Boundary terms in a cluster bound for the t–J model on a chain with four-rings and five sites per cell at n = 3/10

Spin-½ electrons move on an infinite one-dimensional lattice with sites A, B, C, D and E in each cell, and the operators c are projected so that no site is doubly occupied. Each cell's bonds, with the far end's cell offset in brackets, are of three types:
  α: A–C, B–C
  β: A–E, B–E
  γ: C–D, C–D(1)
Coordination numbers are 2 for A, B, D and E, and 4 for C.

  H = Σ_bonds [−t T_ij + J(S_i·S_j − (1/4) n_i n_j)],

with T_ij = Σ_σ (c†_iσ c_jσ + h.c.), n_i = n_i↑ + n_i↓ and S_i the spin at i. Here t = 1 and J = 0.4. There are n = 3/10 electrons per site, or 3/2 per cell, and e is the ground-state energy per site.

Take the cluster A0 B0 C0 D0 E0 C1 D1, with sites numbered 1 to 7 in that order. Sites are named by position, so B1 is site B of cell 1. Which equalities between the means of equivalent operators raise its lower bound on e most, starting from equal weights?

Bounds are rounded outwards (lower ones down, upper ones up). Gaps and percentages come from the printed numbers.

Averaging a ground state over the lattice's symmetries keeps its energy and gives equivalent terms equal means. The equivalent sites are A ~ B. So if a cluster operator h has the same total coefficient, for each type of term, as one cell of H − μ Σ n_i, then 5e − 1.5μ = ⟨h⟩, which is at least the lowest level λ of h over all sectors of particle number and Sᶻ. Each bound has its own best μ, and a cluster's means refer to a mixture of the lowest states of h with the right density. The cluster has the bonds α 13 23, β 15 25, γ 34 37 67. Equal weights give
  h = −(T_13 + T_15 + T_23 + T_25) − (2/3)(T_34 + T_37 + T_67) + 0.4(S_1·S_3 + S_1·S_5 + S_2·S_3 + S_2·S_5) − 0.1(n_1 n_3 + n_1 n_5 + n_2 n_3 + n_2 n_5) + (4/15)(S_3·S_4 + S_3·S_7 + S_6·S_7) − (1/15)(n_3 n_4 + n_3 n_7 + n_6 n_7) − μ[(n_1 + n_2 + n_5) + 0.5(n_3 + n_4 + n_6 + n_7)],
and e ≥ −0.6691 at μ ≈ −1.00. The largest sector has 210 states. Some of the means that should agree are (uncertified)
  T_34 0.438, T_37 0.571, T_67 0.382;
  S_3·S_4 −0.019, S_3·S_7 −0.059, S_6·S_7 −0.002;
  n_3 n_4 0.025, n_3 n_7 0.084, n_6 n_7 0.004;
  n_3 0.493, n_6 0.130;
  n_4 0.128, n_7 0.299.

Upper bounds come from trial states. Uncorrelated sites, filled at random, have energy −0.0108. A Fermi sea with one fixed spin direction on each site (a net spin of 0.15 per site) gives e ≤ −0.5612. Matrix-product states of bond dimension 16, 40 and 100 give e ≤ −0.6092, −0.6102 and −0.6104. A gap is the distance from a lower bound to −0.6104, relative to the energy −0.0108 + 0.6104 = 0.5996 gained over the uncorrelated sites.

If operators F and G are equivalent in the lattice, a multiple of F − G may be added to h, and the best one forces ⟨F⟩ = ⟨G⟩. Below, operators are averaged over the permutations generated by (1 2). We write S_ij = ½ c†_i σ c_j + h.c. (σ being the Pauli matrices). For the five types of operator whose means disagree most, among simple ones on up to three orbitals, imposing just the most violated relation gives
  n_3 − n_6, with mean 0.363: e ≥ −0.6541;
  T_37 − T_67, with mean 0.189: e ≥ −0.6675;
  n_7 − n_4, with mean 0.171: e ≥ −0.6654;
  T_57 − T_45, with mean 0.128: e ≥ −0.6669;
  T_17 − T_14, with mean 0.118: e ≥ −0.6665.
Each step below makes such trials and keeps the best, reoptimizing all coefficients. An arrow is a translation, and ~ another symmetry.
step | F | G | their sites | ⟨F⟩, ⟨G⟩ before | both after | lower bound | its rise as a share of the starting gap
1 | n_3 | n_6 | C0 → C1 | 0.493, 0.130 | 0.410 | −0.6541 | 26%
2 | T_67 | T_34 | C1 D1 → C0 D0 | 0.728, 0.393 | 0.550 | −0.6429 | 19%
3 | S_6·S_37 | S_3·S_67 | C1 C0 D1 ~ C0 C1 D1 | −0.061, −0.106 | −0.094 | −0.6413 | 2.7%
4 | n_7 T_34 | n_4 T_37 | D1 C0 D0 ~ D0 C0 D1 | 0.081, 0.056 | 0.068 | −0.6398 | 2.6%
5 | n_3 T_45 | n_3 T_57 | C0 D0 E0 ~ C0 E0 D1 | 0.136, 0.112 | 0.122 | −0.6390 | 1.4%
6 | n_7 | n_4 | D1 → D0 | 0.245, 0.221 | 0.236 | −0.6386 | 0.7%
7 | T_34 | T_37 | C0 D0 ~ C0 D1 | 0.510, 0.502 | 0.505 | −0.6384 | 0.3%
8 | S_7·S_15 | S_4·S_15 | D1 A0 E0 ~ D0 A0 E0 | −0.070, −0.074 | −0.071 | −0.6384 | 0%
9 | T_14 | T_17 | A0 D0 ~ A0 D1 | 0.394, 0.390 | 0.391 | −0.6384 | 0%

Steps 3, 4, 5, 8 and 9 bring in operators that h did not contain. Rounded to three decimals, the final certificate, at μ = −1.206, adds to h
  0.491(n_3 − n_6) + 0.131(T_67 − T_34) + 0.491(S_6·S_37 − S_3·S_67) + 0.183(n_7 T_34 − n_4 T_37) + 0.237(n_3 T_45 − n_3 T_57) + 0.409(n_7 − n_4) + 0.118(T_34 − T_37) + 0.117(S_7·S_15 − S_4·S_15) + 0.068(T_14 − T_17).
With 0, 1, 2, … electrons the lowest levels are about 0.00, −1.06, −1.383, −1.383, −1.20, −0.20, 1.98, 4.37. The proved minimum gives e ≥ [−1.3829 − 1.206 × 1.5]/5 ≥ −0.6384.

Optimizing the weights of H's terms imposes 8 relations and gives −0.6387. Whole families add to that:
family | more relations | lower bound | share of that gap closed
+ n_k T_ij | 15 | −0.6381 | 2.1%
+ S_k·S_ij | 15 | −0.6381 | 2.1%
+ n_k S_i·S_j | 15 | −0.6383 | 1.4%
+ S_i·S_j | 2 | −0.6384 | 1.1%
+ T_ij | 2 | −0.6385 | 0.7%
+ n_k n_i n_j | 4 | −0.6386 | 0.4%
+ the families on up to two orbitals together | 6 | −0.6383 | 1.4%
+ the families on up to three orbitals together | 55 | −0.6380 | 2.5%
The single families' largest mismatches at the optimized weights are n_3 T_45 0.125 against n_3 T_57 0.116; S_7·S_15 −0.067 against S_4·S_15 −0.077; n_4 S_5·S_7 −0.001 against n_7 S_4·S_5 −0.003; S_5·S_7 −0.035 against S_4·S_5 −0.041; T_45 0.385 against T_57 0.371; n_1 n_2 n_7 0.0015 against n_1 n_2 n_4 0.0006.
The family n_i n_j, with two relations, gains next to nothing alone and has no row. The last row took 0.9 s from a warm start, and the nine chosen relations reach 99% of its gain over their starting point.

The gap 0.0276 of the best bound splits among the terms of H by the difference of their uncertified means:
term | coefficient per site | mean in the bound | in the best trial state | part of the gap
T_ij on α bonds | −0.4 | 0.5186 | 0.5211 | −0.0010
S_i·S_j on α bonds | 0.16 | −0.0500 | −0.0454 | 0.0007
T_ij on β bonds | −0.4 | 0.5210 | 0.5153 | 0.0023
T_ij on γ bonds | −0.4 | 0.5034 | 0.4426 | 0.0243
S_i·S_j on γ bonds | 0.16 | −0.0267 | −0.0179 | 0.0014
n_i n_j on γ bonds | −0.04 | 0.0439 | 0.0553 | −0.0005
Three smaller terms, not listed, make up 0.0003. These approximate parts add up to 0.0275.

Result: −0.6380 ≤ e ≤ −0.6104, a gap of 4.6%. The lower bound comes from adding the families on up to three orbitals together, by a separate certificate that is not shown. The best mean-field energy found, −0.5612, is too high by 0.0492 to 0.0768.